Glauber dynamics of the Ising model with mixed couplings in a field on the square–octagon lattice

Every site of the square–octagon lattice (each site has 2 square bonds and 1 linking bond) has a spin + or −. A configuration's weight has a factor 5/4 per square bond with equal spins, 1/3 per linking bond with equal spins and 5 per +. At rate 1 each site is redrawn given the rest. Bound the generator's least nonzero decay rate Δ, for all large periodic systems whose sides are multiples of 6 cells.

All bounds and ranges are rounded outwards (lower limits down, upper ones up). The percentage width comes from the printed bounds.

Dobrushin's bound. A one-site difference between two coupled copies heals at rate 1. It spreads to a neighbour no faster than its influence, the total variation by which it changes that neighbour's law. So Δ ≥ 1 − Σ influence. Throughout, outside neighbours are treated as independent, even if shared or adjacent, which only adds cases. A site's law, as one neighbour (the partner) changes, with one row for each value of its odds:
other neighbours | odds +:− without the partner | P(+) if the partner is +, − | influence (decimals rounded up)
square bond:
square +, linking + | 25:12 | 125/173, 5/8 | 135/1384
square +, linking − | 75:4 | 375/391, 15/16 | 135/6256
square −, linking + | 4:3 | 5/8, 16/31 | 27/248
square −, linking − | 12:1 | 15/16, 48/53 | 27/848
linking bond:
square ++ | 125:16 | 125/173, 375/391 | 0.2366
square +− | 5:1 | 5/8, 15/16 | 5/16
square −− | 16:5 | 16/31, 48/53 | 640/1643
With the largest influences rounded up, 1 − (2·27/248 + 1·0.3896) gives Δ ≥ 0.392.

Pairs. Minus the generator is a sum H of projectors hₓ = 1 − (conditional average over site x), which commute unless adjacent, so H² ≥ H + Σ{h,h′} over bonds. Also {h,h′} ≥ −c(h + h′), with c the two sites' maximal correlation given the rest. The largest distinct values:
bond | their odds without each other | joint weights | c²
square | 4:3, 4:3 | [[80,48], [48,45]] | 1296²/(128·93·128·93) = 729/61504
linking | 16:5, 16:5 | [[256,240], [240,25]] | 51200²/(496·265·496·265) = 0.15173
So the largest c on each bond equals the largest influence, and this gains nothing on Dobrushin.

The coefficient of h may depend on the other sites, which h leaves alone. An exact check shows {h,h′} + ah + a′h′ ≥ 0 with these a, listed by the site's odds without its partner, for partner +, −:
square bond: 25:12 → 0.14, 0.05; 75:4 → 0.07, −0.03; 4:3 → 0.16, 0.07; 12:1 → 0.07, −0.02
linking bond: 125:16 → 0.23, 0.37; 5:1 → 0.3, 0.46; 16:5 → 0.37, 0.54
Over its bonds, a site's a add up to 2·0.14 + 0.23 = 0.51 amid square ++, linking +; 0.05 + 0.16 + 0.3 = 0.51 amid square +−, linking +; 2·0.07 + 0.37 = 0.51 amid square ++, linking −; −0.03 + 0.07 + 0.46 = 0.5 amid square +−, linking −; 2·0.07 + 0.37 = 0.51 amid square −−, linking +; −2·0.02 + 0.54 = 0.5 amid square −−, linking −. The largest possible sum is 0.51, so Δ ≥ 0.49.

Clusters. A semidefinite program shares the products in H² among the bonds and the connected sets of k sites, so that each set's Σb{h,h′} + Σah is ≥ 0 for every boundary. Then Δ ≥ 1 − Σa, summed over the sets that contain a site.
k | shapes | boundary cases | Δ ≥ (each a constant) | Δ ≥ (each a depends on the neighbours) | unknowns in the latter | seconds
2 | 2 | 16 | 0.392 | 0.510 | 14 | 0.03
3 | 2 | 60 | 0.446 | 0.543 | 55 | 0.2
4 | 5 | 157 | 0.487 | 0.553 | 120 | 2
5 | 6 | 452 | 0.512 | 0.555 | 254 | 28
Without the positive products of non-neighbours, k = 5 gives 0.524.

Upper bound. Δ ≤ ⟨H²⟩/⟨H⟩ for any test function. Take Σεₓuₓ, with u = 1, −1 on +, − and ε changing sign across linking bonds only. With dₓ = hₓuₓ, the ratio is 1 + 2Σ_bonds Re(ε*ε′)⟨dd′⟩/Σ_sites |ε|²⟨d²⟩. Each average lies between its extremes over all boundary conditions of a surrounding patch:
patch | ⟨d²⟩ | ⟨dd′⟩ square | ⟨dd′⟩ linking | Δ ≤
6 sites (0.02 s) | 0.566 to 0.737 | −0.0634 to −0.0386 | 0.161 to 0.211 | 0.677
10 sites (0.02 s) | 0.67 to 0.725 | −0.0616 to −0.0469 | 0.171 to 0.197 | 0.635
14 sites (0.05 s) | 0.681 to 0.714 | −0.0611 to −0.0542 | 0.184 to 0.192 | 0.591
20 sites (2 s) | 0.691 to 0.702 | −0.0587 to −0.0557 | 0.187 to 0.191 | 0.575
Per cell, the last is 1 + (−8·0.0557 − 4·0.187)/(4·0.702). So 0.555 ≤ Δ ≤ 0.575, a width of 3.5% of the upper bound.